A parabolic quantum dot with Dresselhaus coupling in a magnetic field

An electron in the continuum plane has H = ½π² + ½r² + 1.25(σ_xπ_x − σ_yπ_y) − 0.1σ_z, with π = p + 0.75(−y, x) for a field B = 1.5, Pauli matrices σ and ħ = m = e = 1. Enclose E, the second level with J = L_z − σ_z/2 = 3/2.

Bounds, including intermediate ones, are rounded outwards (lower ones down, upper ones up). Relative gaps and percentages come from the printed numbers.

The Fock–Darwin frequencies are Ω = √(1 + 0.5625) = 1.25 and Ω ± B/2 = 2 and 0.5. With n₊ and n₋ circular quanta, L_z = n₊ − n₋ and the energy is 1.25 + 2n₊ + ½n₋ − 0.1σ_z. The coupling raises n₊ while turning ↓ to ↑, with the squared element (1.25·2)²(n₊ + 1)/1.25 = 5(n₊ + 1), and raises n₋ while turning ↑ to ↓, with 0.3125(n₋ + 1). The sector is a chain with energies aᵢ and bonds bᵢ from i to i + 1:
i | n₊, n₋, spin | aᵢ | bᵢ²
0 | 1, 0, ↓ | 3.35 | 10
1 | 2, 0, ↑ | 5.15 | 0.3125
2 | 2, 1, ↓ | 5.85 | 15
3 | 3, 1, ↑ | 7.65 | 0.625
4 | 3, 2, ↓ | 8.35 | 20
5 | 4, 2, ↑ | 10.15 | 0.9375
6 | 4, 3, ↓ | 10.85 | 25
7 | 5, 3, ↑ | 12.65 | 1.25
8 | 5, 4, ↓ | 13.35 | 30
9 | 6, 4, ↑ | 15.15 | 1.5625

Cutting the chain gives upper bounds. For lower bounds, Cauchy–Schwarz trades each bond b of the tail for shifts −w and −b²/w of its two sites. If the tail then stays above ε, there are at most as many levels below ε as negative pivots dᵢ = aᵢ − ε − bᵢ²/dᵢ₊₁.

Keep 4 sites, with w alternating between 0.22 and 2.8 from b₃ on. Site 4 becomes 8.35 − 2.8 − 0.625/0.22 ≥ 2.709, and site 5 becomes 10.15 − 0.22 − 20/2.8 ≥ 2.787. Every two sites these rise by 1.1 and 0.71. At ε = 2.701:
  d₃ = 4.949 − 0.22 ≈ 4.729
  d₂ = 3.149 − 15/4.729 ≈ −0.02292
  d₁ = 2.449 + 0.3125/0.02292 ≈ 16.08
  d₀ = 0.649 − 10/16.08 ≈ 0.027
With one negative pivot, E ≥ 2.701. The plain cut at ε = 2.787 has
  d₃ = 4.863
  d₂ = 3.063 − 15/4.863 ≈ −0.021516
  d₁ = 2.363 + 0.3125/0.021516 ≈ 16.89
  d₀ = 0.563 − 10/16.89 ≈ −0.029
With two negative pivots, E ≤ 2.787.

Keep 8 sites, with w alternating between 0.16 and 2.5 from b₇ on. Site 8 becomes 13.35 − 2.5 − 1.25/0.16 ≥ 3.037500, and site 9 becomes 15.15 − 0.16 − 30/2.5 ≥ 2.990000. Every two sites these rise by 0.55 and 0.50. At ε = 2.703416:
  d₇ = 9.946584 − 0.16 ≈ 9.786584
  d₆ = 8.146584 − 25/9.786584 ≈ 5.592067
  d₅ = 7.446584 − 0.9375/5.592067 ≈ 7.2789358
  d₄ = 5.646584 − 20/7.2789358 ≈ 2.8989296
  d₃ = 4.946584 − 0.625/2.8989296 ≈ 4.73098718
  d₂ = 3.146584 − 15/4.73098718 ≈ −0.02400164
  d₁ = 2.446584 + 0.3125/0.02400164 ≈ 15.46653
  d₀ = 0.646584 − 10/15.46653 ≈ 0.000027
With one negative pivot, E ≥ 2.703416. The plain cut at ε = 2.703430 has
  d₇ = 9.94657
  d₆ = 8.14657 − 25/9.94657 ≈ 5.63314
  d₅ = 7.44657 − 0.9375/5.63314 ≈ 7.2801442
  d₄ = 5.64657 − 20/7.2801442 ≈ 2.89937167
  d₃ = 4.94657 − 0.625/2.89937167 ≈ 4.73100605
  d₂ = 3.14657 − 15/4.73100605 ≈ −0.02400299
  d₁ = 2.44657 + 0.3125/0.02400299 ≈ 15.46578
  d₀ = 0.64657 − 10/15.46578 ≈ −0.000019
With two negative pivots, E ≤ 2.703430.

In exact arithmetic, with gaps relative to the oscillator energy 1.25:
sites | first w | lower | upper | relative gap | seconds
2 | 0.69 | 2.1 | 7.6 | 4.4 | 0.04
3 | 3.2 | 2.6 | 5.8 | 2.6 | 0.04
4 | 0.22 | 2.701 | 2.787 | 0.069 | 0.04
5 | 2.8 | 2.701 | 2.744 | 0.034 | 0.04
6 | 0.17 | 2.7033 | 2.7052 | 0.0015 | 0.04
8 | 0.16 | 2.703416 | 2.703430 | 1.1e-5 | 0.04
10 | 0.15 | 2.703417288 | 2.703417334 | 3.7e-8 | 0.04

The eigenstate's weights on sites 0 to 7 are about 0.0247, 0.0010, 0.5601, 0.3753, 0.0279, 0.0105, 3.2e-4 and 8.2e-5 (uncertified). They give ⟨σ_z⟩ ≈ −0.226. Second-order perturbation theory from site 1 gives 5.15 + 10/1.8 − 0.3125/0.7 ≈ 10.259, which is above the best upper bound by 604% of 1.25.

The lowest level at six values of J:
J | without the coupling | lower | upper
3/2 | 3.35 | 0.91903 | 0.91904
1/2 | 1.35 | −0.20369 | −0.20368
−1/2 | 1.15 | 0.06590 | 0.06591
−3/2 | 1.65 | 0.39218 | 0.39219
−5/2 | 2.15 | 0.74633 | 0.74634
−7/2 | 2.65 | 1.11796 | 1.11797
Of these, J = 1/2 is the lowest.